A relativistic kinetic energy with a quartic potential on the line

(a) A particle on the line has H = √(p² + M²) + V with M = 2 and V = 2x⁴ + x² + 4|x| (ħ = c = 1). Enclose its lowest energy E₀.
(b) Enclose its lowest energy E₀ among odd states. The rest is as in (a).

Bounds are rounded outwards (lower ones down, upper ones up), and Kato's constant is rounded down. Gaps and percentages come from the rounded numbers as printed.

(a) As e^(−t|p|) preserves positivity, Barta's |p| ≥ (|p|φ)/φ holds for φ > 0. On the Poisson kernel b(b² + x²)^(−1), |p| acts as −∂/∂b. Take x > 0, since all terms are even. By Cauchy–Schwarz, √(p² + M²) ≥ k|p| + M√(1 − k²) for 0 ≤ k ≤ 1.

φ = (9/64 + x²)^(−1) gives |p| ≥ (3/8 − 8x²/3)/(9/64 + x²). With k = 3/5 and U = V + (3/5)((3/8 − 8x²/3)/(9/64 + x²)),
  (64x² + 9)(U − 8/5) = 128x⁶ + 82x⁴ + 256x³ − 979x²/5 + 36x = x(x − 1/3)²(128x³ + 256x²/3 + 374x/3 + 324) + 152x³/27 + 857x²/135 ≥ 0
so E₀ ≥ 8/5 + 8/5 = 16/5 = 3.2.

Upper bound. The state ψ = e^(−a²x²/2) has ⟨H⟩ ≤ √(a²/2 + 4) + 3/(2a⁴) + 1/(2a²) + 4/(√π·a), by concavity of the root. That is least near a = 2.53, and a = 5/2 gives E₀ ≤ √114/4 + 24/625 + 2/25 + 8/(5√π) < 3.70.

So 3.20 ≤ E₀ ≤ 3.70, a gap of 32% of the height above M + min V (1.58). Numerically (uncertified) E₀ ≈ 3.579. On the same scale the lower bound misses it by 24%, and the upper by 7.7%.

(b) Writing ψ = xf(|x|) makes f a radial function in 3 dimensions, on which |p| acts as it does there. On the Poisson kernel b(b² + x²)^(−2), and on its integral over b, |p| acts as −∂/∂b.

Kato's inequality has the constant 2/π > 5/8 here, so |p| ≥ (5/8)/x. With k = 4/5 and U = V + (4/5)((5/8)/x),
  x(U − 35/12) = 2x⁵ + x³ + 4x² − 35x/12 + 1/2 = (x − 1/3)²(2x³ + 3x/4 + 9/2) + 4x⁴/3 + x³/36 ≥ 0
so E₀ ≥ 35/12 + 6/5 = 247/60 > 4.11.

φ = (4/25 + x²)^(−1) gives |p| ≥ (4/5)/(4/25 + x²). With k = 4/5 and U = V + (4/5)((4/5)/(4/25 + x²)),
  (25x² + 4)(U − 189/50) = 50x⁶ + 33x⁴ + 100x³ − 181x²/2 + 16x + 22/25 = (x − 2/5)²(50x⁴ + 125x³/8 + 75x²/2 + 255x/2 + 11/2) + 195x⁵/8 ≥ 0
so E₀ ≥ 189/50 + 6/5 = 249/50 = 4.98.

φ = (49/144 + x²)^(−2) gives |p| ≥ (7/4 − 12x²/7)/(49/144 + x²). With k = 4/5 and U = V + (4/5)((7/4 − 12x²/7)/(49/144 + x²)),
  (144x² + 49)(U − 144/35) = 288x⁶ + 242x⁴ + 576x³ − 25933x²/35 + 196x = x²(x − 1/2)²(288x² + 288x + 458) + 962x(x − 9/20)² + 145x²/14 + 239x/200 ≥ 0
so E₀ ≥ 144/35 + 6/5 = 186/35 > 5.31.

Upper bound. The state f = e^(−a²x²/2) has ⟨H⟩ ≤ √(3a²/2 + 4) + 15/(2a⁴) + 3/(2a²) + 8/(√π·a), by concavity of the root. That is least near a = 2.64, and a = 5/2 gives E₀ ≤ √214/4 + 24/125 + 6/25 + 16/(5√π) < 5.90.

So 5.31 ≤ E₀ ≤ 5.90, a gap of 16% of the height above M + min V (3.73). Numerically (uncertified) E₀ ≈ 5.725. On the same scale the lower bounds 4.11, 4.98 and 5.31 miss it by 43%, 20% and 11%, and the upper by 4.7%.